Classical Heisenberg spins on the 1/5-depleted square lattice, with J₁, J₁′, J₂, J₂′ and J₃

The infinite 1/5-depleted square lattice consists of the integer points (x, y) with x + 2y not divisible by 5, with metric R² = x² + y². Each site has a classical unit vector S in three dimensions, and H = Σ J Sᵢ·Sⱼ, counting each pair once, with couplings labelled by symmetry class.

class | R² | example | pairs per site
1 | 1 | (1,0) to (2,0) | 1
1′ | 1 | (0,1) to (1,1) | 1/2
2 | 2 | (1,0) to (0,1), ends share no class-1 neighbours | 1
2′ | 2 | (1,0) to (2,1), ends share 2 class-1 neighbours | 1/2
3 | 4 | (1,0) to (3,0), a site at its midpoint | 1

Bound the ground-state energy per site, E₀, for (J₁, J₁′, J₂, J₂′, J₃) = (5, −1, 1, 3, 1), (6, 5, −2, 1, −1), (−20, −3, 10, −3, −5) and (6, 3, 4, 1, 3).

Decimal bounds are rounded outwards (lower ones down, upper ones up). Gaps come from the printed bounds.

The Luttinger–Tisza method relaxes |S| = 1 on every site to ⟨|S|²⟩ = 1 on average. The energy is then a quadratic form in Fourier modes, so E₀ ≥ min λ(k), where λ is the lowest eigenvalue of Λ = ½ Σ J e^(ik·r), summed over the separations r from one sublattice to another. Here k·r = ux + vy, and the sublattices are those of (0,1), (0,2), (1,0) and (1,1). The nonzero upper entries are
Λ₁₂ = Λ₃₄ = (1/2)J₁ e^(iv) + (1/2)J₂ e^(i(−u−v)) + (1/2)J₃ e^(2iu)
Λ₁₃ = Λ₂₄ = (1/2)J₁ e^(−iu) + (1/2)J₂ e^(i(u−v)) + (1/2)J₃ e^(2iv)
Λ₁₄ = (1/2)J₁′ e^(iu) + (1/2)J₂′ e^(i(−u+v))
Λ₂₃ = (1/2)J₁′ e^(iv) + (1/2)J₂′ e^(i(−u−v))

Symmetric points of the zone, with some exact eigenvalues, are:
k₁ = (0°, 0°): (J₁′ + J₂′ − 2J₁ − 2J₂ − 2J₃)/2, (−J₁′ − J₂′)/2 (×2), (2J₁ + J₁′ + 2J₂ + J₂′ + 2J₃)/2
k₂ = (36°, 72°)
k₃ = (108°, 36°): (2J₁ − J₁′ − 2J₂ + J₂′ − 2J₃)/2, (J₁′ − J₂′)/2 (×2), (2J₂ + J₂′ + 2J₃ − 2J₁ − J₁′)/2

For (5, −1, 1, 3, 1), in terms of each class's mean C = ⟨Sᵢ·Sⱼ⟩, the energy per site is E = 5C₁ − (1/2)C₁′ + C₂ + (3/2)C₂′ + C₃ ≥ −9. A squared sum of the spins a, b, c, … of a cluster is never negative, and averaging it over the cluster's symmetry images constrains these means. Brackets give the classes of its pairs. Elaborate squares can do better than simple ones, but are listed only where they match the best bound from λ.
On the right triangle a (1,0), b (2,0), c (1,1) [ab, ac in class 1; bc in 2′], ⟨|2a + b + c|²⟩ = 6 + 8C₁ + 2C₂′, so L₁ = 3 + 4C₁ + C₂′ ≥ 0.
On the right triangle a (1,0), b (0,1), c (2,1) [ab in 2; ac in 2′; bc in 3], ⟨|a + 2b + c|²⟩ = 6 + 4C₂ + 2C₂′ + 4C₃, so L₂ = 3 + 2C₂ + C₂′ + 2C₃ ≥ 0. So E + 6 = (5/4)L₁ + (1/4)L₂ + (1/2)(1 − C₁′) + (1/2)(1 + C₂) + (1/2)(1 + C₃) ≥ 0.
In floating point, λ = −6, −3.5249, −2 at the symmetric points. The least found is −6, at k₁.
Collinear spins at azimuth k·r + φ on the site at r (one φ for each sublattice), with k = (0°, 0°), φ = (0°, 180°, 180°, 0°), all at polar angle 90° (as whenever none is given), have C = (−1, 1, −1, 1, −1) and E = −6. So E₀ = −6. Relative to the size of the upper bound, the gaps were 50% (bonds) and 0 (squares). The lower bound used only ⟨|S|²⟩ = 1, so it holds for every mode. The uniform mode has eigenvalue 8, so at magnetization M, E ≥ −6 + 14M², and a field h ≥ 28, which adds −hM, saturates the spins.

For (6, 5, −2, 1, −1), E = 6C₁ + (5/2)C₁′ − 2C₂ + (1/2)C₂′ − C₃ ≥ −12. Better, E + 11 = (1/2)L₁ + 4(1 + C₁) + (5/2)(1 + C₁′) + 2(1 − C₂) + (1 − C₃) ≥ 0.
Here λ = −3, −6, −11 at the symmetric points. The least found is −11, at k₃.
Collinear spins with k = (108°, 36°), φ = (0°, 144°, −72°, 72°) have C = (−1, −1, 1, 1, 1) and E = −11. So E₀ = −11. The gaps were 9.1% (bonds) and 0 (squares).

For (−20, −3, 10, −3, −5), E = −20C₁ − (3/2)C₁′ + 10C₂ − (3/2)C₂′ − 5C₃ ≥ −38.
On the sites of L₂, ⟨|2a + b − c|²⟩ = 6 + 4C₂ − 4C₂′ − 2C₃, so L₃ = 3 + 2C₂ − 2C₂′ − C₃ ≥ 0.
On a (1,0), b (0,1), c (1,1), d (2,1) [ac, cd in 1; bc in 1′; ab in 2; ad in 2′; bd in 3], L₄ = ⟨|2a + b − c − d|²⟩ = 7 − 2C₁ − 2C₁′ + 4C₂ − 4C₂′ − 2C₃ ≥ 0.
On the square a (1,0), b (2,0), c (1,1), d (2,1) [ab, ac, bd, cd in 1; ad, bc in 2′], ⟨|a − b − c + d|²⟩ = 4 − 8C₁ + 4C₂′, so L₅ = 1 − 2C₁ + C₂′ ≥ 0. So E + 103/4 = (7/2)L₃ + (3/4)L₄ + (37/4)L₅ + (3/4)(1 − C₂′) ≥ 0.
Here λ = −18, −21.5562, −25 at the symmetric points. The least found is −25.1474, at k = (85.3°, 20.5°). A grid of N steps along each reciprocal period misses at most B(2π/N)²/8, where B sums bounds on Λ's second derivatives in those phases. With B = 339/25, the grids N = 8, 64, 8192 (refined only where needed, in interval arithmetic) have the least λ = −25.1069, −25.1461, −25.1474, and so prove E₀ ≥ −26.2, −25.163, −25.1475, in 0.1 s.
Coplanar spins with k = (85.4°, 20.4°), φ = (0°, −44.6°, 83.1°, 38.5°) have C = (0.95566, −0.70336, −0.85923, 0.91139, −0.57418) and E ≤ −25.1466. So −25.1475 ≤ E₀ ≤ −25.1466. The gaps were 51% (bonds), 2.4% (squares) and 0.0036% (Luttinger–Tisza).

For (6, 3, 4, 1, 3), E = 6C₁ + (3/2)C₁′ + 4C₂ + (1/2)C₂′ + 3C₃ ≥ −15.
On (1,0), (0,1), (1,1) [ac in 1; bc in 1′; ab in 2], ⟨|2a + b + c|²⟩ = 6 + 4C₁ + 2C₁′ + 4C₂, so L₆ = 3 + 2C₁ + C₁′ + 2C₂ ≥ 0. So E + 11 = (1/2)L₁ + (3/2)L₆ + (1 + C₁) + (1 + C₂) + 3(1 + C₃) ≥ 0.
Here λ = −11, −5.6847, −2 at the symmetric points. The least found is −11, at k₁.
Collinear spins with k = (0°, 0°), φ = (0°, 180°, 180°, 0°) have C = (−1, 1, −1, 1, −1) and E = −11. So E₀ = −11. The gaps were 36% (bonds) and 0 (squares).